The transverse-field Ising model on an 8-site fragment of the simple cubic lattice, at Γ = 2

With Pauli matrices on 8 sites, H = C − Γ Σ Xᵢ and C = Σ J ZᵢZⱼ over 10 bonds:
J = 1 on 1–2, 1–3, 1–6, 2–4, 2–7, 3–4, 3–5, 3–8, 6–7, 6–8
Bound the lowest energy E₀.

Bounds are rounded outwards (lower ones down, upper ones up), and the values g(b) are rounded down before they are summed. Errors come from the printed bounds.

C is least, −10, in 2 configurations, such as {2,3,6} down. So −10 − 8×2 = −26 ≤ E₀ ≤ −16, the energy with every X = 1. Give each site half of its bonds' energy, of size at most ½Σ|J|. Xᵢ anticommutes with that, so E₀ ≥ −√(2² + 0.5²) − 3×√(2² + 1²) − 3×√(2² + 1.5²) − √(2² + 2²) ≥ −19.099.

No off-diagonal element is positive, so E₀ ≥ min Hψ/ψ over configurations, for any ψ > 0 (Barta). Take ψ = r^(C/2) with r = 0.793. If flipping site i raises C by 2bᵢ, then Hψ/ψ = Σ g(bᵢ) with g(b) = −b/2 − 2×0.793ᵇ, which is at least −2.791 at b = 4, −2.498 at 3, −2.258 at 2, −2.086 at 1, −2 at 0, −2.023 at −1, −2.181 at −2, −2.511 at −3, −3.058 at −4. The worst configuration at each value of C:
C | configurations | down spins of the worst | Hψ/ψ
−10 | 2 | {2,3,6} | g(4) + 3g(3) + 3g(2) + g(1) ≥ −19.145
−8 | 2 | {2,3,5,6} | 3g(3) + 4g(2) + g(−1) ≥ −18.549
−6 | 6 | {2,3,6,7} | g(4) + g(3) + 2g(2) + 3g(1) + g(−2) ≥ −18.244
−4 | 32 | {2,3} | g(4) + g(3) + g(2) + 2g(1) + 2g(0) + g(−3) ≥ −18.23
−2 | 56 | {2,6} | 2g(3) + g(2) + g(1) + 2g(0) + g(−1) + g(−4) ≥ −18.421
0 | 60 | {1,2,3,6,7} | 3g(2) + g(1) + 2g(−1) + g(−2) + g(−3) ≥ −17.598
2 | 56 | {3} | g(4) + g(1) + 2g(0) + g(−1) + g(−2) + 2g(−3) ≥ −18.103
4 | 32 | {2} | g(3) + 2g(0) + 2g(−1) + g(−2) + g(−3) + g(−4) ≥ −18.294
6 | 6 | {7} | g(2) + 3g(−1) + 2g(−2) + g(−3) + g(−4) ≥ −18.258
8 | 2 | {5} | g(1) + 4g(−2) + 3g(−3) ≥ −18.343
10 | 2 | {} | g(−1) + 3g(−2) + 3g(−3) + g(−4) ≥ −19.157
So Barta's bound is E₀ ≥ −19.157.

The eigenvector certifies −17.46852 ≤ E₀ ≤ −17.46851. It has mean X ≈ 0.88, and weight ≈ 0.13 on the 2 minima of C. Optimized Barta and Rayleigh bounds, with sizes counted after symmetry, and errors from that upper end relative to the 1.46851 that it gains below −16:
  log ψ ∝ C (1 parameter): −19.145 (114%) and −17.383 (5.8%)
  a weight per bond (6 parameters): −19.055 (108%) and −17.385 (5.7%)
  + ZᵢZⱼ at distance 2 (14 parameters): −17.889 (29%) and −17.4601 (0.57%)
  + all ZᵢZⱼ (18 parameters): −17.684 (15%) and −17.4659 (0.18%)
  + any function of each bᵢ (22 parameters): −17.577 (7.4%) and −17.4673 (0.082%)
Minimizing ⟨H⟩ subject only to ⟨O†O⟩ ≥ 0 needs no enumeration. It gives −17.612 (9.8%; 60 moments) with O spanned by 1 and single Paulis, −17.612 (9.8%; 105 moments) with bond ZZ too and −17.4754 (0.47%; 483 moments, 0.1 s) with all bond strings.

The two simple lower bounds at other fields, each retuned:
Γ | anticommutation ≥ | r | Barta ≥ | E₀ ≤
0.25 | −10.23 | 0.44 | −10.33 | −10.11
1 | −13.01 | 0.67 | −13.13 | −11.83
3 | −26.20 | 0.8516 | −26.22 | −24.89
10 | −80.70 | 0.9514 | −80.70 | −80.25